Magnetization steps of spins 1/2 on a polyhedron of 12 triangles and 8 quadrilaterals

All 16 sites have spin s = 1/2. H = Σ J Sᵢ·Sⱼ over 34 bonds:
J = 1 on the path 1–2–…–16, 1–3, 1–4, 1–6, 2–8, 2–10, 3–11, 4–12, 5–7, 5–12, 5–15, 6–8, 7–16, 8–10, 9–14, 9–16, 10–13, 11–13, 12–15, 14–16
Bound the lowest energy E(S) of each total spin. With M the total Sᶻ, which M are provably the ground state's in H − hM?

Bounds on E(S) are rounded outwards (lower ones down, upper ones up), and the largest ε is rounded up. Gaps, steps and percentages come from the printed numbers.

The polarized state has E(8) = 34×0.25 = 8.5. A magnon Σ uᵢS⁻ᵢ lowers this by ε if εuᵢ = Σⱼ J sⱼ(uᵢ − uⱼ). Here Σⱼ J sⱼ is 2 on {1,2,3,4,6,7,9,11,13,14,15,16} and 2.5 on {5,8,10,12}, which leads to ε(ε − 1)(ε − 2)³(ε − 3)⁴(ε² − 3ε + 3/2)(ε² − 5ε + 5)(ε³ − 7ε² + (29/2)ε − 8) = 0. The largest ε is the top root of ε² − 5ε + 5, just under 3.6181. Magnons are bosons whose hard cores and SᶻSᶻ repulsion (J > 0) only raise the energy, so E(8 − k) ≥ 8.5 − 3.6181k, and ε is the saturation field.

For S = 1, split H − 0.25M into solvable pieces, whose minima add up to a lower bound. S(A) sums the spins on the sites A, and a ⊗ b → c gives the sizes of two spins and of their sum. M′ is a piece's own M:
  0.25 S₁·S₆ − 0.25M′ is least at 1/2 ⊗ 1/2 → 0: 0.25×(−0.75) − 0.25×0 = −0.1875; likewise S₃·S₁₁, S₇·S₁₆ and S₁₃·S₁₄
  0.25 S₁·S(2,4,6) is least at 1/2 ⊗ 3/2 → 1: 0.25×(−1.25) = −0.3125; likewise S₃·S(2,4,11), S₁₄·S(9,13,15) and S₁₆·S(7,9,15)
  0.25 S₂·S(1,3,8,10) is least at 1/2 ⊗ 2 → 3/2: 0.25×(−1.5) = −0.375; likewise S₄·S(1,3,5,12), S₉·S(8,10,14,16) and S₁₅·S(5,12,14,16)
  0.5 S₆·S(1,5,8) is least at 1/2 ⊗ 3/2 → 1: 0.5×(−1.25) = −0.625; likewise S₇·S(5,8,16), S₁₁·S(3,10,12) and S₁₃·S(10,12,14)
  0.25 S(1,2,3)² is least at spin 1/2: 0.25×0.75 = 0.1875; likewise S(1,3,4)², S(9,14,16)² and S(14,15,16)²
  0.25 S(2,8,10)² is least at spin 1/2: 0.25×0.75 = 0.1875; likewise S(4,5,12)², S(5,12,15)² and S(8,9,10)²
  0.25 S(5,6,7)² is least at spin 1/2: 0.25×0.75 = 0.1875; likewise S(6,7,8)², S(10,11,13)² and S(11,12,13)²
  0.25 S(2,9)·S(8,10) − 0.25M′ is least at 1 ⊗ 1 → 0: 0.25×(−2) − 0.25×0 = −0.5; likewise S(4,15)·S(5,12)
Bonds in several pieces get their full J: 0.5 + 2×0.25 = 1 on 1–2, 1–6, 2–8; 2×0.5 = 1 on 1–3, 5–6, 5–12, 6–7 (and bonds equivalent by symmetry). The pieces' fields total 0.25 on every site. Subtract the squares' s(s+1) terms, 6.75. The sum is −4×0.1875 − 4×0.3125 − 4×0.375 − 4×0.625 + 4×0.1875 + 4×0.1875 + 4×0.1875 − 2×0.5 − 6.75 = −11.5, so at M = S, E(S) ≥ −11.5 + 0.25S.

A moment bound minimizes ⟨H⟩ requiring only ⟨O†O⟩ ≥ 0 for spin polynomials O of a given degree, and that S² acts as S(S+1) in the moments used. From degree 2 it also uses two facts about a sector's lowest state: ⟨[H, Sᵢ·Sⱼ×Sₖ]⟩ = 0, and ⟨[O, [H, O]]⟩ ≥ 0 for O = Σ c Sᵢ·Sⱼ. At S = 1 the sizes are 26 (<0.1 s) and 814 (3 s) moments. Certified bounds on E(S), with the pieces retuned for each S:
S | multiplets | magnons ≥ | pieces ≥ | degree 1 ≥ | degree 2 ≥ | trial ≤
7 | 15 | 4.881 | 4.666 | −4.624 | 4.809 | 4.882
6 | 104 | 1.263 | 0.833 | −7.630 | 1.316 | 1.509
5 | 440 | −2.355 | −3.000 | −10.188 | −1.723 | −1.409
4 | 1260 | −5.973 | −6.500 | −12.306 | −4.249 | −3.912
3 | 2548 | −9.591 | −9.375 | −13.990 | −6.266 | −5.912
2 | 3640 | −13.209 | −10.500 | −15.248 | −7.777 | −7.455
1 | 3432 | −16.827 | −11.250 | −16.084 | −8.768 | −8.527
0 | 1430 | −20.445 | −11.500 | −16.501 | −9.229 | −9.095

Relative to the spectrum's width, about 8.5 + 9.095 = 17.595, the worst gaps to the trial energies are 65% for magnons (at S = 0), 20% for pieces (at S = 3), 54% for degree 1 (at S = 7) and 2.0% for degree 2 (at S = 3).

M = S is lowest wherever its trial energy − hS is below the lower bound − hS′ of every other spin S′. That proves these steps below saturation:
  M = 0 between h = 0 and −8.768 + 9.095 = 0.327
  M = 1 between h = −8.527 + 9.229 = 0.702 and −7.777 + 8.527 = 0.75
  M = 6 between h = 1.509 + 1.723 = 3.232 and 4.881 − 1.509 = 3.372
  M = 7 between h = 4.882 − 1.316 = 3.566 and 8.5 − 4.882 = 3.618
The widest of these, at M = 0, spans 9.0% of the saturation field. The table leaves M = 2, 3, 4 and 5 undecided.